The ground-state spin of Fe₇V as a sulfide-bridged trigonal prism with both ends capped

Sites 1, 2, 3, 4 are Fe³⁺ (s = 5/2); sites 5, 6, 7 are Fe²⁺ (s = 2); site 8 is V³⁺ (s = 1). H = Σ J Sᵢ·Sⱼ over 15 bonds (model values, cm⁻¹):
J = 300 on 1–2, 1–3, 1–4, 2–3, 2–4, 3–4
J = 200 on 5–8, 6–8, 7–8
J = 100 on 2–5, 3–6, 4–7, 5–6, 5–7, 6–7
Without diagonalizing, which total spin from 0 to 17 has the least energy E(S)? M is the total Sᶻ.

Bounds, including those in the coupled state's steps, are rounded outwards (lower ones down, upper ones up). Differences and the percentage come from the printed bounds.

Lieb–Mattis fails on the loop 1–2–3–1, with its 3 antiferromagnetic bonds. A best collinear state turns 3, 4, 5, 8 down and frustrates 1–2, 3–4, 5–8, 6–7, for an energy −15150 + 2×4550 = −6050 and |M| = 1.

S(A) sums the spins on the sites A, and a ⊗ b → c gives the sizes of two spins and of their sum. In a coupled state Sᵢ acts as gᵢS(A) (projection theorem), with g = 1 at first. Joining A to B adds the energy K times the product S(A)·S(B), where K = Σ J gᵢgⱼ over the bonds between them:
  Align S(2,3) to 5: g = 1/2, inner bonds 300×6.25 = 1875.
  Align S(5,6) to 4: g = 1/2, inner bonds 100×4 = 400.
  S(5,6) with S₈, 4 ⊗ 1 → 3: product (12 − 20 − 2)/2 = −5, K = 2×200×(1/2) = 200, energy −1000; g scales by (20 − 5)/12 = 5/4 and −1/4.
  S₄ with S(5,6,8), 5/2 ⊗ 3 → 11/2: product (35.75 − 8.75 − 12)/2 = 7.5, K = 0, energy 0; g scales by (8.75 + 7.5)/35.75 = 5/11 and 6/11.
  S(4,5,6,8) with S₇, 11/2 ⊗ 2 → 7/2: product (15.75 − 35.75 − 6)/2 = −13, K = 100×(5/11) + 2×100×(15/44) + 200×(−3/22) = 950/11, energy −12350/11; g scales by (35.75 − 13)/15.75 = 13/9 and −4/9.
  S₁ with S(4…8), 5/2 ⊗ 7/2 → 6: product (42 − 8.75 − 15.75)/2 = 8.75, K = 300×(65/99) = 6500/33, energy 56875/33; g scales by (8.75 + 8.75)/42 = 5/12 and 7/12.
  S(1,4…8) with S(2,3), 6 ⊗ 5 → 1: product (2 − 42 − 30)/2 = −35, K = 2×300×(5/12)×(1/2) + 2×300×(455/1188)×(1/2) + 2×100×(455/1584)×(1/2) > 268.623, energy < −9401.8.
So min E ≤ 1875 + 400 − 1000 − 12350/11 + 56875/33 − 9401.8 < −7526.0, with S = 1. A matrix-product state certifies E(1) ≤ −7726.8. Any sector with a lower bound above that is out.

Split H − 650M into solvable pieces, whose minima add up to a lower bound. M′ is a piece's own M:
  100 S₂·S₅ − 150M′ is least at 5/2 ⊗ 2 → 1/2: 100×(−7) − 150×(1/2) = −775; likewise S₃·S₆ and S₄·S₇
  50 S₈·S(5,6,7) is least at 1 ⊗ 6 → 5: 50×(−7) = −350
  25 S(5,6,8)² − 150M′ is least at spin 2: 25×6 − 150×2 = −150; likewise S(5,7,8)² and S(6,7,8)²
  150 S(1,2,3,4)² − 500M′ is least at spin 1: 150×2 − 500×1 = −200
  25 S(5,6,7,8)² − 200M′ is least at spin 3: 25×12 − 200×3 = −300
Bonds in several pieces get their full J: 2×50 = 100 on 5–6; 4×50 = 200 on 5–8 (and bonds equivalent by symmetry). The pieces' fields total 500 on 1; 500 + 150 = 650 on 2, 3, 4; 200 + 3×150 = 650 on 5, 6, 7, 8. The field missing on single spins costs at most 150×(5/2) = 375. Subtract the squares' s(s+1) terms, 6800. The sum is −3×775 − 350 − 3×150 − 200 − 300 − 375 − 6800 = −10800, so at M = S, E(S) ≥ −10800 + 650S. That reaches −7726.8 at S ≈ 4.73, and excludes S ≥ 5.

A moment bound minimizes ⟨H⟩ requiring only ⟨O†O⟩ ≥ 0 for spin polynomials O of a given degree (at degree 3, scalars and vectors on connected sites), and that S² acts as S(S+1) in the moments used. Optimality adds two facts about a sector's lowest state: ⟨[H, Sᵢ·Sⱼ×Sₖ]⟩ = 0, and ⟨[O, [H, O]]⟩ ≥ 0 for O = Σ c Sᵢ·Sⱼ. Certified bounds on E(S) (costs are for S = 1), with a dash where one wasn't run:
S | multiplets | degree 1 (9 moments, <0.1 s) ≥ | degree 2 (100, 0.3 s) ≥ | + optimality (100, 0.3 s) ≥ | + degree 3 (551, 2 s) ≥ | trial ≤
0 | 1090 | −8627.7 | −7821.6 | −7804.0 | −7718.0 | −7690.3
1 | 3121 | −8720.5 | −7836.0 | −7825.6 | −7758.7 | −7726.8
2 | 4735 | −8639.0 | −7723.0 | −7703.5 | −7621.7 | −7577.8
3 | 5750 | −8431.0 | −7477.8 | – | – | –
4 | 6104 | −8091.4 | −7099.6 | – | – | –
The spins not listed are already excluded.

Degree 1 removes none; degree 2 removes S = 2, 3 and 4; optimality removes none; degree 3 removes S = 0. E(1) is enclosed to 31.9 cm⁻¹ (0.41% of 7726.8). So the ground state has S = 1, as the collinear state suggests. The lowest level of another spin lies between −7718 + 7726.8 = 8.8 and −7690.3 + 7758.7 = 68.4 cm⁻¹ higher.

Uncertified mean ⟨Sᶻᵢ⟩ at M = S = 1 in the last relaxation (trial state in brackets): 1.43 (1.45) on {1}, −0.44 (−0.43) on {2,3,4}, 0.46 (0.44) on {5,6,7}, −0.48 (−0.48) on {8}. Over all sites they add up to M, apart from rounding.